Weighted cluster bounds for the Hubbard model with exchange on the square lattice at n = 1

Spin-½ electrons move on an infinite two-dimensional lattice. The bond vectors, in the lattice basis, are (1,0), (0,1). Each site has four bonds.

  H = Σ_bonds [−t T_ij + J S_i·S_j] + Σ_sites (U/2) q_i²,

with T_ij = Σ_σ (c†_iσ c_jσ + h.c.), q_i = n_i − 1 and S_i the spin at i. Here t = 1, J = −0.4 and U = 2. There is n = 1 electron per site, and e is the ground-state energy per site. How well do clusters of 2 to 8 sites bound e from below?

Bounds are rounded outwards (lower ones down, upper ones up), and levels are rounded down unless marked “about”. Unless stated otherwise, gaps and percentages come from the printed numbers.

Single bonds. Sharing each site's terms equally among its bonds writes H as a sum of two-site operators h.
  2 per cell: h = −T_12 − 0.4 S_1·S_2 + 0.25(q_1² + q_2²). Its covalent and even ionic singlets form [[0.3, −2], [−2, 0.5]]. With N = 0 to 4 electrons the lowest levels are 0.5, −0.75, 0.4 − 0.1√401 ≥ −1.6025, −0.75 and 0.5.
The minima add, so e ≥ 2 × (−1.6025) = −3.2050.

Upper bounds come from trial states. Uncorrelated sites, filled at random so as to minimize just the on-site terms, have energy 0. A Hartree–Fock state in a doubled cell (local spins up to 0.09, hardly any net spin) gives e ≤ −1.0738. Separate strips holding 7/8 of the bonds, in matrix-product states of bond dimension 50, give e ≤ −0.9351. A gap is the distance from a lower bound to −1.0738, relative to the energy 1.0738 gained over the uncorrelated sites.

Anderson's clusters. Averaging a ground state over the lattice's symmetries keeps its energy and gives equivalent terms equal means. So if a cluster operator h has the same total coefficient, for each type of term, as one cell of H, then e = ⟨h⟩, which is at least the lowest level λ of h over all sectors of particle number and Sᶻ. Particle–hole symmetry makes a chemical potential unnecessary. A cluster's means refer to the lowest state of h, or to a mixture if there are several. The table gives the lower bound on e when each total is shared equally, and when the shares are optimized. Sites are named by position, so 10 is the site at (1,0).
row | sites | shape | bonds | largest sector | equal weights | optimized | gap | seconds
(a) | 00 01 10 | path | 2 | 9 | −2.2660 | −2.2061 | 105% | <0.1
(b) | 00 01 10 11 | 4-ring | 4 | 36 | −1.6066 | −1.6066 | 50% | <0.1
(c) | 00 01 02 11 | star | 3 | 36 | −1.8776 | −1.7524 | 63% | <0.1
(d) | 00 01 02 10 11 | 4-ring, one dangling site | 5 | 100 | −1.7080 | −1.5227 | 42% | 0.2
(e) | 01 10 11 12 21 | star | 4 | 100 | −1.6507 | −1.4806 | 38% | 0.1
(f) | 00 01 02 10 11 12 | two 4-rings | 7 | 400 | −1.6091 | −1.4830 | 38% | 0.3
(g) | 01 02 10 11 12 21 | 4-ring, two dangling sites | 6 | 400 | −1.6263 | −1.4788 | 38% | 0.6
(h) | 00 01 02 10 11 12 21 | two 4-rings, one dangling site | 8 | 1225 | −1.6035 | −1.4645 | 36% | 2
(i) | 00 01 02 10 11 12 20 21 | three 4-rings | 10 | 4900 | −1.4943 | −1.3788 | 28% | 13
(j) | 01 02 10 11 12 13 21 22 | two 4-rings, two dangling sites | 9 | 4900 | −1.6442 | −1.4532 | 35% | 4
With equal weights (d), (e), (f), (g) and (j) each lose to some smaller cluster. Optimized, (e) with 5 sites beats every equal-weight row. At equal size, optimized (e) beats (d) and (g) beats (f) despite having fewer bonds.

Number the sites as listed, from 1. Row (a) has bonds 12 13. Its optimized weights round to
  h = −2(T_12 + T_13)/2 − 0.8(S_1·S_2 + S_1·S_3)/2 + 1.04 q_1² − 0.04(q_2² + q_3²)/2.
With 0, 1, 2, … electrons the lowest levels are about 1.00, −1.02, −2.207, −2.206, −2.207, −1.02, 1.00. The proved minimum gives e ≥ −2.2070. A separate certificate, not shown, has less rounded coefficients, and its own minimum over all particle numbers gives −2.2061.

Row (d) has bonds 12 14 23 25 45. Its optimized weights round to
  h = −(T_12 + T_25)/2 − 0.77(T_14 + T_45)/2 − 0.23 T_23 − 0.28(S_1·S_2 + S_2·S_5)/2 + 0.04(S_1·S_4 + S_4·S_5)/2 − 0.56 S_2·S_3 + 0.1(q_1² + q_5²)/2 + 0.65 q_2² − 0.02 q_3² + 0.27 q_4².
The levels are about 1.00, −0.25, −1.24, −1.487, −1.525, −1.527, −1.525, −1.487, −1.24, −0.25, 1.00. The proved minimum gives e ≥ −1.5273. A separate certificate with less rounded coefficients gives −1.5227.

Row (e) has bonds 13 23 34 35. Its optimized weights round to
  h = −2(T_13 + T_23 + T_34 + T_35)/4 − 0.8(S_1·S_3 + S_2·S_3 + S_3·S_4 + S_3·S_5)/4 − 0.03(q_1² + q_2² + q_4² + q_5²)/4 + 1.03 q_3².
The levels are about 1.00, −0.64, −1.481, −1.479, −1.481, −1.480, −1.481, −1.479, −1.481, −0.64, 1.00. The proved minimum gives e ≥ −1.4811. A separate certificate with less rounded coefficients gives −1.4806.

Row (j) has bonds 12 14 25 34 45 47 56 58 78. In its certificate, h is the sum over rows of the coefficient times the average of the operators.
operators | equal share | mean at equal shares (uncertified) | optimized coefficient, rounded
T_ij, total −2:
  T_12, T_78 | 2/9 | 1.53 | −0.33
  T_14, T_25, T_47, T_58 | 4/9 | 0.83 | −1
  T_34, T_56 | 2/9 | 1.53 | −0.19
  T_45 | 1/9 | 0.43 | −0.48
q_i², total 1:
  q_1², q_2², q_7², q_8² | 1/2 | 0.43 | 0.33
  q_3², q_6² | 1/4 | 0.39 | 0.03
  q_4², q_5² | 1/4 | 0.46 | 0.64
S_i·S_j, total −0.8:
  S_1·S_2, S_7·S_8 | 2/9 | −0.27 | −0.04
  S_1·S_4, S_2·S_5, S_4·S_7, S_5·S_8 | 4/9 | −0.07 | −0.4
  S_3·S_4, S_5·S_6 | 2/9 | −0.27 | −0.25
  S_4·S_5 | 1/9 | −0.01 | −0.11
The levels are about 1.00, 0.02, −0.76, −0.99, −1.19, −1.33, −1.407, −1.437, −1.453, −1.437, −1.407, −1.33, −1.19, −0.99, −0.76, 0.02, 1.00. The proved minimum gives e ≥ −1.4532. Equal weights let ⟨T_34⟩ exceed ⟨T_45⟩ by 1.10, and the optimum brings both to about 0.99.

Reweighting (j) gains 0.1910, or 33% of its gap at equal weights. By the unrounded bounds of separate runs, reweighting only T_ij gives 79% of that gain, only S_i·S_j gives 57% and only q_i² gives 3%. Reweighting all but T_ij gives 62%, all but S_i·S_j gives over 99% and all but q_i² gives 81%.

The gap 0.3794 of (j) splits among the terms of H by the difference of their uncertified means:
term | coefficient per site | mean in the bound | in the best trial state | part of the gap
T_ij | −2 | 0.9859 | 0.8069 | 0.358
q_i² | 1 | 0.4359 | 0.4853 | 0.049
S_i·S_j | −0.8 | −0.1035 | −0.0684 | −0.028

Result: −1.3788 ≤ e ≤ −1.0738, a gap of 28%. The lower bound comes from row (i), by a separate certificate that is not shown.